Ising network of five spins with a mode that reaches three spins

With Pauli matrices X, Y, Z, and no cut-off on the quanta, whose energy is the unit,
H = h + a†a + gV(a + a†), g = 0.8,
h = X₁ + X₂ + X₃ + X₄ + X₅ + 0.25(Z₁Z₂ + Z₁Z₄ + Z₂Z₃ + Z₂Z₄ + Z₂Z₅ + Z₃Z₄ + Z₄Z₅),
V = Z₁ + Z₄ + Z₅.
Enclose the lowest energy E.

Bounds are rounded outwards (lower ones down, upper ones up). Gaps come from the printed numbers.

h has the lowest level −5.096. With |A|² = A†A, dropping |a + gV|² leaves h − 0.64V² ≥ −8.348, where
V² = 3 + 2(Z₁Z₄ + Z₁Z₅ + Z₄Z₅).
The bound ignores the commutators
C = [h, V] = −2i(Y₁ + Y₄ + Y₅),
D = [V, C] = −4(X₁ + X₄ + X₅),
C†C = 12 + 8(Y₁Y₄ + Y₁Y₅ + Y₄Y₅).

Eigenstates have ⟨[H, Va]⟩ = ⟨(C − V)a − gV²⟩ = 0. Adding cg times this and its adjoint turns the square into |a + g(1 − c)V − gcC|², and leaves h − g²[(1 + c²)V² − c(1 − c)D + c²C†C]. Its lowest level, a lower bound on E for any c, is at least −8.233 at c = 0.03, −8.174 at 0.05, −8.089 at 0.1, −8.121 at 0.15 and −8.363 at 0.2 (near the best of eleven values tried, 10 ms in all). For c = 0.1 the operator is
h − 0.6464V² + 0.0576D − 0.0064C†C = −2.016 + 0.7696(X₁ + X₄ + X₅) + X₂ + X₃ + 0.25(Z₁Z₂ + Z₂Z₃ + Z₂Z₄ + Z₂Z₅ + Z₃Z₄) − 0.0512(Y₁Y₄ + Y₁Y₅ + Y₄Y₅) − 1.0428(Z₁Z₄ + Z₄Z₅) − 1.2928Z₁Z₅.

The adiabatic bound works with the coordinate q = (a + a†)/2 instead. The zero-point energy of an oscillator of frequency κ gives a†a ≥ (1 − κ²)q² − (1 − κ)/2, and what is left can be minimized at each q. The lowest level of h + 1.6qV is concave in q, so it lies above its chords, and its slope is at most 4.8 in size. At q = 0, ±0.4, …, ±2.8 it is at least −5.097, −5.571, −6.769, −8.33, −10.053, −11.85, −13.688, −15.55. With κ = 0.05 the worst piece is −2.66 − 4.595q + 0.9975q² − 0.475, at q ≈ 2.303, so E ≥ −8.427. A finer and wider grid gives −8.425 at κ = 0.05, and a coherent state at q = 2.3 gives E ≤ −7.935.

Ritz gives −5.631 with 1 quantum, −6.095 with 2, −6.954 with 4, −7.764 with 8 and −7.95594 with 16. From below, E ≥ x if every 32×32 pivot Fₙ = h + n − x − (n + 1)g²VFₙ₊₁⁻¹V is positive, where a completed square shows Fₙ ≥ n/2 for large n. With that and Ritz at 40 quanta, E is in [−7.9563574, −7.9563573] (0.1 s). Relative to the shift from h's level (≈ 2.86) the gaps are 14% (square), 4.6% (commutator) and 16% (adiabatic).

uncertified means | h | V² | D | C†C
lowest level at c = 0 | −3.56 | 7.48 | 6.84 | 5.00
at c = 0.1 | −3.08 | 8.14 | 5.06 | 6.06
Ritz state, with ⟨a†a⟩ ≈ 5.3 | −2.66 | 8.47 | 3.46 | 12.04

As g varies, with the lower bounds on the left:
g | square | commutator (c) | adiabatic (κ) | E | coherent state
0.2 | −5.206 | −5.156 (0.2) | −5.149 (0.9) | [−5.132, −5.131] | −5.096
0.4 | −5.593 | −5.380 (0.25) | −5.350 (0.55) | [−5.269, −5.268] | −5.096
0.6 | −6.502 | −6.107 (0.2) | −6.247 (0.1) | [−5.879, −5.878] | −5.770
0.8 | −8.348 | −8.089 (0.1) | −8.425 (0.05) | [−7.957, −7.956] | −7.935
1.2 | −15.035 | −14.948 (0.05) | −15.402 (0) | [−14.906, −14.905] | −14.896
1.6 | −24.966 | −24.926 (0.02) | −25.403 (0) | [−24.905, −24.904] | −24.901